Bottom of the lowest band, from local energies, in a square lattice with plane group p4mm

A particle in the infinite continuum has H = −∇² + V, where

V = 0.4 C₁ − 0.6 C₂ + 0.2 C₃ − 0.2 C₄
C₁ = cos x + cos y
C₂ = cos x cos y
C₃ = cos 2x + cos 2y
C₄ = cos 2x cos y + cos x cos 2y

Lengths are in units of a/2π and energies of (2πħ/a)²/2m, for a square of side a. Reciprocal vectors G = (h, j) have integer entries, and |G|² = h² + j². Bound the least energy E₀, which is measured from V's mean.

Bounds are rounded outwards (lower ones down, upper ones up). Percentages come from the printed numbers.

Term by term V ≥ −(0.4×2 + 0.6×1 + 0.2×2 + 0.2×2) = −2.2, and subdividing the cell proves V ≥ v = −0.877. To improve on E₀ ≥ −0.877, write H = (∇ + ∇S)†·(∇ + ∇S) + ε, with S real and periodic. Here ε = V + ∇²S − |∇S|² is the local energy of exp(−S). The first term is nonnegative and annihilates exp(−S), so min ε ≤ E₀ ≤ max ε (Barta).

Build S from C₁, C₂, C₃ and C₄. Each symmetrized wave C below has −∇²C = tC, so its coefficient in ∇Cᵢ·∇Cⱼ is that in CᵢCⱼ times (tᵢ + tⱼ − t)/2.

wave | t | size at most
C₁ | 1 | 2
C₂ | 2 | 1
C₃ | 4 | 2
C₄ | 5 | 2
C₅ = cos 2x cos 2y | 8 | 1
C₆ = cos 3x + cos 3y | 9 | 2
C₇ = cos 3x cos y + cos x cos 3y | 10 | 2
C₈ = cos 3x cos 2y + cos 2x cos 3y | 13 | 2
C₉ = cos 4x + cos 4y | 16 | 2
C₁₀ = cos 4x cos y + cos x cos 4y | 17 | 2
C₁₁ = cos 3x cos 3y | 18 | 1
C₁₂ = cos 4x cos 2y + cos 2x cos 4y | 20 | 2

C₁² = 1 + 2 C₂ + (1/2) C₃, so |∇C₁|² = 1 − (1/2) C₃
C₁C₂ = (1/2) C₁ + (1/2) C₄, so ∇C₁·∇C₂ = (1/2) C₁ − (1/2) C₄
C₁C₃ = (1/2) C₁ + C₄ + (1/2) C₆, so ∇C₁·∇C₃ = C₁ − C₆
C₁C₄ = C₂ + (1/2) C₃ + C₅ + (1/2) C₇, so ∇C₁·∇C₄ = 2 C₂ + (1/2) C₃ − C₅ − C₇
C₂² = 1/4 + (1/4) C₃ + (1/4) C₅, so |∇C₂|² = 1/2 − (1/2) C₅
C₂C₃ = C₂ + (1/2) C₇, so ∇C₂·∇C₃ = 2 C₂ − C₇
C₂C₄ = (1/4) C₁ + (1/4) C₄ + (1/4) C₆ + (1/4) C₈, so ∇C₂·∇C₄ = (3/4) C₁ + (1/4) C₄ − (1/4) C₆ − (3/4) C₈
C₃² = 1 + 2 C₅ + (1/2) C₉, so |∇C₃|² = 4 − 2 C₉
C₃C₄ = (1/2) C₁ + (1/2) C₄ + (1/2) C₈ + (1/2) C₁₀, so ∇C₃·∇C₄ = 2 C₁ + C₄ − C₈ − 2 C₁₀
C₄² = 1/2 + (1/2) C₂ + (1/4) C₃ + (1/2) C₇ + (1/4) C₉ + (1/2) C₁₁ + (1/4) C₁₂, so |∇C₄|² = 5/2 + 2 C₂ + (3/4) C₃ − (3/4) C₉ − 2 C₁₁ − (5/4) C₁₂

For S = s₁C₁ + s₂C₂ + s₃C₃ + s₄C₄, ε has mean −s₁² − 0.5 s₂² − 4 s₃² − 2.5 s₄², and its terms include C₁ times 0.4 − s₁ − s₁s₂ − 2 s₁s₃ − 1.5 s₂s₄ − 4 s₃s₄, C₂ times −0.6 − 2 s₂ − 4 s₁s₄ − 4 s₂s₃ − 2 s₄², C₃ times 0.2 − 4 s₃ + 0.5 s₁² − s₁s₄ − 0.75 s₄² and C₄ times −0.2 − 5 s₄ + s₁s₂ − 0.5 s₂s₄ − 2 s₃s₄.

The coefficients 0.4, −0.3, 0.05 and −0.04 would make ∇²S cancel V. Tuned for a term-by-term estimate, S = 0.42 C₁ − 0.22 C₂ + 0.078 C₃ − 0.058 C₄ gives
ε = −0.233346 + 0.005836 C₁ − 0.000648 C₂ − 0.001963 C₃ + 0.000268 C₄ − 0.02452 C₅ + 0.0719 C₆ − 0.08304 C₇ + 0.010092 C₈ + 0.014691 C₉ − 0.018096 C₁₀ + 0.006728 C₁₁ + 0.004205 C₁₂.
The waves add up to at most 0.4521 in size, so E₀ ≥ −0.686.

Tuned for the true minimum, S = 0.37 C₁ − 0.16 C₂ + 0.053 C₃ − 0.034 C₄ gives
ε = −0.163826 + 0.049028 C₁ − 0.198072 C₂ + 0.068163 C₃ − 0.088316 C₄ − 0.01236 C₅ + 0.04194 C₆ − 0.04212 C₇ + 0.004556 C₈ + 0.006485 C₉ − 0.007208 C₁₀ + 0.002312 C₁₁ + 0.001445 C₁₂.
At (π, π/2), ε ≈ −0.306, and subdivision proves −0.312 ≤ ε ≤ 0.26 everywhere.

Since min ε is concave in S, it can be maximized numerically, and then proved by subdivision. The listed waves join S in order of their terms' sizes in the last ε above. The shortfall is measured from the upper end of −0.23335434 ≤ E₀ ≤ −0.23335433, which Ritz's method and a Schur complement give in 506 fully symmetric functions (the ground state is positive, so it has that symmetry).

waves in S | rounded coefficients of C₁, C₂, C₃, C₄ | E₀ ≥ | relative shortfall | time
C₁, C₂, C₃ and C₄ | 0.37, −0.16, 0.052, −0.034 | −0.307 | 32% | 40 ms
+ C₆, C₇ | 0.40, −0.19, 0.065, −0.046 | −0.266 | 14% | 54 ms
+ C₅, C₉, C₁₀ | 0.42, −0.21, 0.071, −0.052 | −0.245 | 5.0% | 0.1 s
+ C₈, C₁₁, C₁₂ | 0.42, −0.21, 0.071, −0.052 | −0.2432 | 4.2% | 0.1 s
+ 12 more from the previous row's ε | 0.42, −0.22, 0.074, −0.055 | −0.23372 | 0.16% | 0.5 s
+ 24 more from the previous row's ε | 0.42, −0.22, 0.074, −0.055 | −0.2333579 | 0.0015% | 2.2 s

The dual of the first row minimizes the energy over densities subject only to the uncertainty relation ⟨−∇²⟩ ≥ (1/4) ⟨C₁⟩²/⟨1 − (1/2) C₃⟩ and those for other mixtures of C₁, C₂, C₃ and C₄. These means are uncertified:

mean of | relaxed density | ground state
C₁ | −0.90 | −0.82
C₂ | 0.24 | 0.21
C₃ | −0.009 | 0.048
C₄ | 0.034 | −0.029
−∇² | 0.21 | 0.21

Second-order perturbation theory gives −0.4²×1/1 − 0.6²×(1/4)/2 − 0.2²×1/4 − 0.2²×(1/2)/5 ≈ −0.2190, which is provably too high, by about 6.2% of |E₀|.